A one-dimensional mixture of five Bose gases with contact repulsion

Spinless particles fill an infinite line, with ħ = 1, total density 1 and pair potentials λc δ(x − x′). We bound the ground-state energy per particle, E, at λ = 0.05, 0.2, 1 and 2.

Species | Density | Mass | c with A | c with B | c with C | c with D | c with E
A (boson) | 0.4 | 1 | 2 | 2 | 0 | 0 | 0
B (boson) | 0.2 | 1 | 2 | 5 | 2 | 3 | 3
C (boson) | 0.1 | 1 | 0 | 2 | 2 | 2 | 1
D (boson) | 0.1 | 1 | 0 | 3 | 2 | 2 | 2
E (boson) | 0.2 | 1 | 0 | 3 | 1 | 2 | 8

Bounds on E and e(γ) are rounded outwards (lower ones down, upper ones up). Gaps come from the printed numbers.

A Lieb–Liniger gas of density n, inverse mass μ and coupling g has the energy density μn³e(γ)/2, with γ = g/(μn). Here e rises from γ at weak coupling to π²/3, and is enclosed from its integral equation, at the unrounded γ. The lowest state of any symmetry is bosonic, so this is a lower bound for any set of species that share μ and g. Split H into such pieces, where the μ's of those that hold a species add to at most its 1/mass, and the g's of those that hold a pair to at most its λc. The pieces' energies add to a lower bound.

λ | Piece | n | μ | g | γ | e(γ) ≥ | Energy
0.05 | BCDE | 0.6 | 0.2 | 0.05 | 0.417 | 0.3136 | 0.00677
0.05 | BDE | 0.5 | 0.16 | 0.05 | 0.625 | 0.4402 | 0.00440
0.05 | AB | 0.6 | 0.52 | 0.1 | 0.321 | 0.2501 | 0.01405
0.05 | BE | 0.4 | 0.118 | 0.05 | 1.06 | 0.6678 | 0.00252
0.05 | C | 0.1 | 0.8 | 0.05 | 0.625 | 0.4402 | 0.00018
0.05 | E | 0.2 | 0.522 | 0.25 | 2.39 | 1.179 | 0.00246
So E ≥ 0.0303. Unused coupling: BC 0.05, BD 0.05, CD 0.05.
0.2 | BCDE | 0.6 | 0.22 | 0.2 | 1.52 | 0.8684 | 0.02063
0.2 | BDE | 0.5 | 0.16 | 0.2 | 2.50 | 1.211 | 0.01211
0.2 | AB | 0.6 | 0.51 | 0.399 | 1.30 | 0.7795 | 0.04293
0.2 | BE | 0.4 | 0.108 | 0.2 | 4.63 | 1.705 | 0.00589
0.2 | A | 0.4 | 0.49 | 0.001 | 0.00510 | 0.004937 | 0.00008
0.2 | B | 0.2 | 0.002 | 0.001 | 2.50 | 1.211 | 0.00001
0.2 | C | 0.1 | 0.78 | 0.2 | 2.56 | 1.230 | 0.00048
0.2 | E | 0.2 | 0.512 | 1 | 9.77 | 2.293 | 0.00470
So E ≥ 0.0868. Unused coupling: AB 0.001, BC 0.2, BD 0.2, CD 0.2.
1 | BCDE | 0.6 | 0.31 | 1 | 5.38 | 1.828 | 0.0612
1 | BDE | 0.5 | 0.12 | 0.64 | 10.7 | 2.355 | 0.0177
1 | AB | 0.6 | 0.563 | 1.7 | 5.03 | 1.774 | 0.1079
1 | CD | 0.2 | 0.12 | 0.036 | 1.50 | 0.8622 | 0.0004
1 | DE | 0.3 | 0.23 | 0.322 | 4.67 | 1.711 | 0.0053
1 | A | 0.4 | 0.437 | 0.3 | 1.72 | 0.9473 | 0.0132
1 | B | 0.2 | 0.007 | 1.66 | 1190 | 3.278 | 0.0001
1 | C | 0.1 | 0.57 | 0.964 | 16.9 | 2.638 | 0.0008
1 | D | 0.1 | 0.22 | 0.002 | 0.0909 | 0.07981 | 9×10⁻⁶
1 | E | 0.2 | 0.34 | 6.038 | 88.8 | 3.146 | 0.0043
So E ≥ 0.210. Unused coupling: AB 0.3, BC 1, BD 1.36, BE 1.36, CD 0.964, DE 0.038.
2 | BCDE | 0.6 | 0.34 | 1.76 | 8.63 | 2.203 | 0.0809
2 | CDE | 0.4 | 0.14 | 0.24 | 4.29 | 1.641 | 0.0074
2 | AB | 0.6 | 0.658 | 3.4 | 8.61 | 2.202 | 0.1565
2 | DE | 0.3 | 0.516 | 2 | 12.9 | 2.481 | 0.0173
2 | A | 0.4 | 0.342 | 0.6 | 4.39 | 1.660 | 0.0182
2 | B | 0.2 | 0.002 | 4.84 | 12100 | 3.288 | 0.00003
2 | C | 0.1 | 0.52 | 2 | 38.5 | 2.973 | 0.0008
2 | E | 0.2 | 0.004 | 12 | 15000 | 3.288 | 0.0001
So E ≥ 0.281. Unused coupling: AB 0.6, BC 2.24, BD 4.24, BE 4.24, CD 2.

From above, a group of species shares one Lieb–Liniger wavefunction, with μ averaged over its particles and g over its pairs. Groups that overlap are independent, and add the mean field λc n n′ for each two of their species. Separate domains divide the line; n is then the density inside one, and its energy is weighted by its share.

λ | Group | Domain (share) | n | μ | g | γ | e(γ) ≤ | Energy
0.05 | A | 1 (0.67) | 40/67 | 1 | 0.1 | 0.168 | 0.1402243 | 0.0099959
0.05 | CD | 1 (0.67) | 20/67 | 1 | 0.1 | 0.335 | 0.2599421 | 0.0023163
0.05 | E | 1 (0.67) | 20/67 | 1 | 0.4 | 1.34 | 0.7952867 | 0.0070865
0.05 | B | 2 (0.33) | 20/33 | 1 | 0.25 | 0.413 | 0.3110090 | 0.0114237
Mean field adds 0.0044776, so E ≤ 0.0353.
0.2 | A | 1 (0.67) | 40/67 | 1 | 0.4 | 0.670 | 0.4660 | 0.03322
0.2 | CD | 1 (0.67) | 20/67 | 1 | 0.4 | 1.34 | 0.7953 | 0.00709
0.2 | E | 1 (0.67) | 20/67 | 1 | 1.6 | 5.36 | 1.827 | 0.01628
0.2 | B | 2 (0.33) | 20/33 | 1 | 1 | 1.65 | 0.9220 | 0.03387
Mean field adds 0.01791, so E ≤ 0.1084.
1 | A | 1 (0.69) | 40/69 | 1 | 2 | 3.45 | 1.4637 | 0.0984
1 | CDE | 1 (0.69) | 40/69 | 1 | 3.25 | 5.61 | 1.8632 | 0.1252
1 | B | 2 (0.31) | 20/31 | 1 | 5 | 7.75 | 2.1221 | 0.0883
So E ≤ 0.312.
2 | A | 1 (0.7) | 4/7 | 1 | 4 | 7.00 | 2.043 | 0.1334
2 | CDE | 1 (0.7) | 4/7 | 1 | 6.5 | 11.4 | 2.400 | 0.1567
2 | B | 2 (0.3) | 2/3 | 1 | 10 | 15.0 | 2.572 | 0.1143
So E ≤ 0.405.

Method | λ = 0.05 | λ = 0.2 | λ = 1 | λ = 2
E ≥, pieces of one species (0.05 s per λ) | 0.0142 | 0.0376 | 0.082 | 0.101
E ≥, pieces of up to two species (0.1 s) | 0.0273 | 0.0768 | 0.189 | 0.256
E ≥, pieces of up to three species (0.2 s) | 0.0298 | 0.0847 | 0.205 | 0.277
E ≥, pieces of up to four species (0.2 s) | 0.0303 | 0.0868 | 0.210 | 0.281
E ≥, pieces of up to five species (0.2 s) | 0.0303 | 0.0868 | 0.210 | 0.281
E ≤, all independent | 0.0373 | 0.1298 | 0.543 | 1.022
E ≤, one group | 0.0396 | 0.1384 | 0.490 | 0.750
E ≤, all apart | 0.0701 | 0.2258 | 0.672 | 0.940
E ≤, best grouping | 0.0353 | 0.1084 | 0.312 | 0.405
best gap/upper bound | 14% | 20% | 33% | 31%